Ground-state conditions on ⟨Z⟩ for the spin-1/2 XYZ model in a field on the Shastry–Sutherland lattice, J = (1, 1), η = 0.5, Δ = −0.3, h = 0.8

Spins 1/2 with Pauli matrices X, Y, Z sit on the infinite Shastry–Sutherland lattice (a square lattice with orthogonal diagonal dimers, equivalent to the tiling 3².4.3.4). Its 2D cell has four sites (A1 to A4), and A2(−1,0) is A2 shifted by (−1,0) cells. Each cell's ten bonds form two symmetry classes:
class 1, J₁ = 1: A1–A2, A1–A2(−1,0), A1–A3, A1–A3(0,1), A2–A4, A2–A4(0,1), A3–A4, A3–A4(−1,0) (making a connected net)
class 2, J₂ = 1: A1–A4(−1,1), A2–A3 (making dimers)
H = Σ J (XᵢXⱼ + η YᵢYⱼ + Δ ZᵢZⱼ) − h Σ Zᵢ counts each bond once, with η = 0.5, Δ = −0.3 and h = 0.8. Bound m, the mean of ⟨Z⟩ over the sites, from both sides, for every periodic state that has the least energy per site, e.

Bounds and ranges are rounded outwards (lower ends down, upper ends up). Widths and percentages come from the printed numbers.

Let x₁, x₂ be the means of ⟨XX⟩ over each class, y₁, y₂ those of ⟨YY⟩ over each class, z₁, z₂ those of ⟨ZZ⟩ over each class and m that of ⟨Z⟩ over the sites. Then e = 2x₁ + 0.5 x₂ + y₁ + 0.25 y₂ − 0.6 z₁ − 0.15 z₂ − 0.8 m. A ground state is stationary, ⟨[H, O]⟩ = 0 for any local O. It is also stable, ⟨P†[H, P]⟩ ≥ 0, as no local operator P can lower its energy (Bratteli–Kishimoto–Robinson). Both conditions are linear in the state, so they survive averaging over symmetries.

Call A1 site 0 and its neighbours A2, A3, A2(−1,0), A3(0,1), A4(−1,1) sites 1 to 5. Then
  [H, X₀]/2i = −0.8 Y₀ − 0.3 Y₀Z₁ − 0.3 Y₀Z₂ − 0.3 Y₀Z₃ − 0.3 Y₀Z₄ − 0.3 Y₀Z₅ − 0.5 Z₀Y₁ − 0.5 Z₀Y₂ − 0.5 Z₀Y₃ − 0.5 Z₀Y₄ − 0.5 Z₀Y₅
  [H, Y₀]/2i = 0.8 X₀ + 0.3 X₀Z₁ + 0.3 X₀Z₂ + 0.3 X₀Z₃ + 0.3 X₀Z₄ + 0.3 X₀Z₅ + Z₀X₁ + Z₀X₂ + Z₀X₃ + Z₀X₄ + Z₀X₅
For P = aX₀ + ibY₀, stability reads a²(0.8 m + 1.2 z₁ + 0.3 z₂ − 2y₁ − 0.5 y₂) + 2ab(−0.8 − 1.5 m) + b²(0.8 m + 1.2 z₁ + 0.3 z₂ − 4x₁ − x₂) ≥ 0 for all real a and b. In particular a = ±b gives −1.4 m + 2.4 z₁ + 0.6 z₂ − 2y₁ − 0.5 y₂ − 4x₁ − x₂ − 1.6 ≥ 0 and 4.6 m + 2.4 z₁ + 0.6 z₂ − 2y₁ − 0.5 y₂ − 4x₁ − x₂ + 1.6 ≥ 0.

Any state bounds e from above. These repeat a unit along the given cell vectors, perhaps with commuting or disjoint gates on top, so that interval arithmetic can evaluate them on the infinite lattice.
optimized unit | repeated by | e ≤
four unentangled spins | (1,0) (0,1) | −1.7133
four spins with 10 commuting gates exp(−iθSᶻSᶻ), one a bond, in local axes | (1,0) (0,1) | −1.7202
one 16-site cluster | (2,−2) (1,1) | −1.7195
one 16-site cluster joined by four 4-site gates | (2,−2) (1,1) | −1.7204

The matrix ⟨P†Q⟩ over any list of operators is positive semidefinite in every state. A ground state averaged over symmetries keeps its energy, so entries can be equated under translations and 8 point operations, and many vanish or coincide by spin symmetries and time reversal. Optimizing over the remaining entries, or moments, is a semidefinite program, whose dual certificate is verified in interval arithmetic. The list is centred on A1, with 1 included, and reach is the sum of an operator's sites' distances from the centre, in bonds. This positivity uses X, Y, Z to reach 2 (51); H's own bond strings to reach 2 (24); other Pauli strings on bonds to reach 2 (48); products of spins two steps apart to reach 2 (162). Stability uses X, Y, Z to reach 1 (18); bond strings to reach 1 (45). The equations come from those short products O of two listed operators whose commutator needs no new moment. Each row minimizes and maximizes m, and also e where no trial energy is assumed.
row | constraints | moments | equations | m | width, of the possible 2 | e | seconds for m
1 | positivity, and e at most the unentangled state's | 1308 | 0 | 0.386 to 0.672 | 14% | ≥ −1.7249 | 4
2 | positivity, and e at most the best trial state's | 1308 | 0 | 0.437 to 0.614 | 8.9% | ≥ −1.7249 | 4
3 | positivity and stationarity, with no trial state | 1308 | 33 | −0.935 to 0.964 | 95% | −1.7248 to 2.6622 | 2
4 | row 3, and stability for P on one site | 1308 | 33 | −0.935 to 0.964 | 95% | −1.7248 to 0.2134 | 4
5 | row 3, and stability for sums of one-site operators | 1308 | 33 | −0.504 to 0.962 | 73% | −1.7248 to −0.0880 | 3
6 | row 5, with bond strings in those sums | 1308 | 33 | 0.391 to 0.956 | 28% | −1.7248 to −1.4451 | 4
7 | row 6 without stationarity | 1308 | 0 | 0.283 to 0.973 | 35% | −1.7249 to −1.3773 | 4
8 | row 6, and e at most the best trial state's | 1308 | 33 | 0.486 to 0.570 | 4.2% | ≥ −1.7248 | 5
9 | row 8 with longer lists | 2781 | 35 | 0.496 to 0.554 | 2.9% | ≥ −1.7233 | 42

Row 9 takes H's own bond strings to reach 3 (66); three-spin products to reach 2 (270) for positivity. The trial energy alone (row 2) leaves a window of 0.177, stability and stationarity alone (row 6) leave 0.565, and together (row 8) they leave 0.084. With no wavefunction at all, the conditions prove e ≤ −1.4451, which is weaker than even the unentangled state.

The rows' certificates aren't printed. Row 9 gives the best lower bound on e, and a trial state the best upper one. So −1.7233 ≤ e ≤ −1.7204, which is 0.0071 to 0.0100 below the unentangled state's −1.7133. Diagonalizing 16 sites with periods (2,0) (0,2) gives an uncertified −1.7208.
The result is 0.496 ≤ m ≤ 0.554, from row 9. The unentangled state has 0.533, and the best trial state has 0.509. Row 8 also bounds other symmetry-averaged means:
mean | proved range
x₁ | −0.754 to −0.675
x₂ | 0.680 to 0.774
y₁ | −0.013 to 0.043
XX on A1–A4(−1,0) (2 steps apart) | 0.666 to 0.755
XX on A1–A4 (2 steps apart) | 0.670 to 0.757
XX on A1–A2(0,−1) (3 steps apart) | −0.763 to −0.661

At other fields, row 6 needs no trial state to give:
h | m | e | width of e's range, relative to its lower end
0.2 | −0.928 to 0.937 | −1.5423 to −0.3727 | 76%
0.4 | −0.635 to 0.942 | −1.5767 to −0.4604 | 71%
0.6 | −0.062 to 0.948 | −1.6363 to −0.9202 | 44%
1 | 0.654 to 0.963 | −1.8490 to −1.7534 | 5.2%
1.2 | 0.829 to 0.970 | −2.0198 to −1.9821 | 1.9%
1.6 | 0.956 to 0.980 | −2.4046 to −2.3916 | 0.54%